The one-dimensional soft-Coulomb model of H₄²⁺

Two electrons on a continuous line repel by w(r) = 1/√(r² + 2.25), in atomic units. Fixed nuclei of charges 1, 1, 1 and 1 at x = −3.75, 0.25, 2.25 and 3.75 attract each with v(x) = −1/√((x + 3.75)² + 2.25) − 1/√((x − 0.25)² + 2.25) − 1/√((x − 2.25)² + 2.25) − 1/√((x − 3.75)² + 2.25). E is the lowest singlet, and E′ the lowest triplet. Nuclear repulsion is not included.

Bounds, including those on v, orbital energies and Onsager's cost, are rounded outwards (lower ones down, upper ones up). Gaps and the percentage recovered come from the printed numbers.

Cutting the line at ±12 with Neumann conditions can only lower E, and v ≥ −0.369 outside. With one or two electrons out there, their repulsion dropped and the rest bounded as below, the energy is at least −1.537 − 0.369 = −1.906 or −2 × 0.369 = −0.738. So a lower bound for |x| < 12 holds on the whole line, up to −1.906.

At the nuclei, v(−3.75) = −2/3 − 1/√18.25 − 1/√38.25 − 1/√58.5 = −1.193, v(0.25) = −1/√18.25 − 2/3 − 1/√6.25 − 1/√14.5 = −1.563, v(2.25) = −1/√38.25 − 1/√6.25 − 2/3 − 1/√4.5 = −1.700 and v(3.75) = −1/√58.5 − 1/√14.5 − 1/√4.5 − 2/3 = −1.531. Inside the cuts, orbitals 1 to 4 have energies of at least −1.537, −1.245, −1.043, −0.857. Dropping w gives E ≥ −2 × 1.537 = −3.074.

Onsager: w is positive definite, so the two electrons with countercharges 0.2, 0.7, 0.7 and 0.4 at −3.75, 0.25, 2.25 and 3.75 have energy ≥ 0, self-terms included. In place of their repulsion, v becomes −0.8/√((x + 3.75)² + 2.25) − 0.3/√((x − 0.25)² + 2.25) − 0.3/√((x − 2.25)² + 2.25) − 0.6/√((x − 3.75)² + 2.25), at a cost of ½(2 + 0.2² + 0.7² + 0.7² + 0.4²)w(0) + 0.28w(1.5) + 0.49w(2) + 0.28w(3.5) + 0.14w(4) + 0.14w(6) + 0.08w(7.5) ≤ 1.528. The new levels inside the cuts give E ≥ −2 × 0.654 − 1.528 = −2.836, recovering 52% of w's effect (about 0.462).

A preliminary trial state gives E ≤ −2.61. Bazley's inequality w ≥ P[P(w + c)⁻¹P]⁻¹P − c holds for any projection P and shift c > 0. If P keeps the orbital products with energy under the cutoff −2.61 + c, all others stay at or above −2.61, and a finite matrix gives the bound. For the orbitals (1,1) alone, ⟨w⟩ ≈ 0.496 would become 1/1.501 − 0.2 ≈ 0.466 at c = 0.2. The cutoff −2.41 keeps (1,1), (1,2), (1,3) and (2,2), where 1/(w + 0.2) ≈ [[1.501, −0.056, −0.165, −0.208], [−0.056, 1.591, 0.271, 0.087], [−0.165, 0.271, 2.186, 0.256], [−0.208, 0.087, 0.256, 1.889]]. From unrounded entries and orbital energies, H becomes [[−2.592, 0.013, 0.042, 0.069], [0.013, −2.338, −0.077, −0.018], [0.042, −0.077, −2.302, −0.056], [0.069, −0.018, −0.056, −2.143]], which gives −2.614. The final trial state's main configurations in the first eight orbitals have these uncertified weights.
orbitals | energy | in that matrix's lowest state | in the final trial state
(1,1) | −2 × 1.537 = −3.074 | 0.9261 | 0.9118
(1,3) | −1.537 − 1.043 = −2.580 | 0.0343 | 0.0370
(2,2) | −2 × 1.245 = −2.490 | 0.0279 | 0.0300
(1,2) | −1.537 − 1.245 = −2.782 | 0.0117 | 0.0127
(1,4) | −1.537 − 0.857 = −2.394 | left out | 0.0064
(2,3) | −1.245 − 1.043 = −2.288 | left out | 0.0010
(3,3) | −2 × 1.043 = −2.086 | left out | 0.0002
all others | – | under 0.0005 | 0.0009

Rayleigh–Ritz with walls at ±12 gives upper bounds, and gaps are relative to w's effect, 0.462.
c | cutoff | Neumann states | lower | upper | gap | time
0.2 | −2.41 | 4 | −2.6140 | −2.6072 | 1.5% | 30 ms
0.7 | −1.91 | 11 | −2.61251 | −2.61155 | 0.21% | 30 ms
1.5 | −1.11 | 39 | −2.61231 | −2.61216 | 0.032% | 40 ms
3 | 0.39 | 116 | −2.612268 | −2.612252 | 0.0035% | 40 ms
At the fixed cutoff −1.11, c = 0.075 gives −2.612752, c = 0.75 gives −2.612390, c = 1.5 gives −2.612301 and c = 1.65 gives only the omitted states' −1.11 − 1.65 = −2.76. Altogether −2.612268 ≤ E ≤ −2.612252.

The same method encloses the other state.
state | bound without w (inside the cuts) | main orbitals and weight | lower | upper | minus E
lowest triplet | −2.782 | (1,2), 91% | −2.487381 | −2.487368 | [0.124871, 0.124900]

Moving the four nuclei gives:
spacings | nuclear repulsion | that plus E | E′ − E
3, 1, 0.5 | 2.4016 | [−0.72089, −0.72088] | [0.26142, 0.26144]
3.5, 1.5, 1 | 1.9850 | [−0.87118, −0.87116] | [0.18698, 0.18701]
4, 2, 1.5 | 1.6605342 | [−0.951734, −0.951717] | [0.124871, 0.124900]
4.5, 2.5, 2 | 1.4139 | [−0.98823, −0.98822] | [0.07800, 0.07803]
5.5, 3.5, 3 | 1.0784 | [−1.00058, −1.00057] | [0.02606, 0.02608]
The total falls at each step outwards.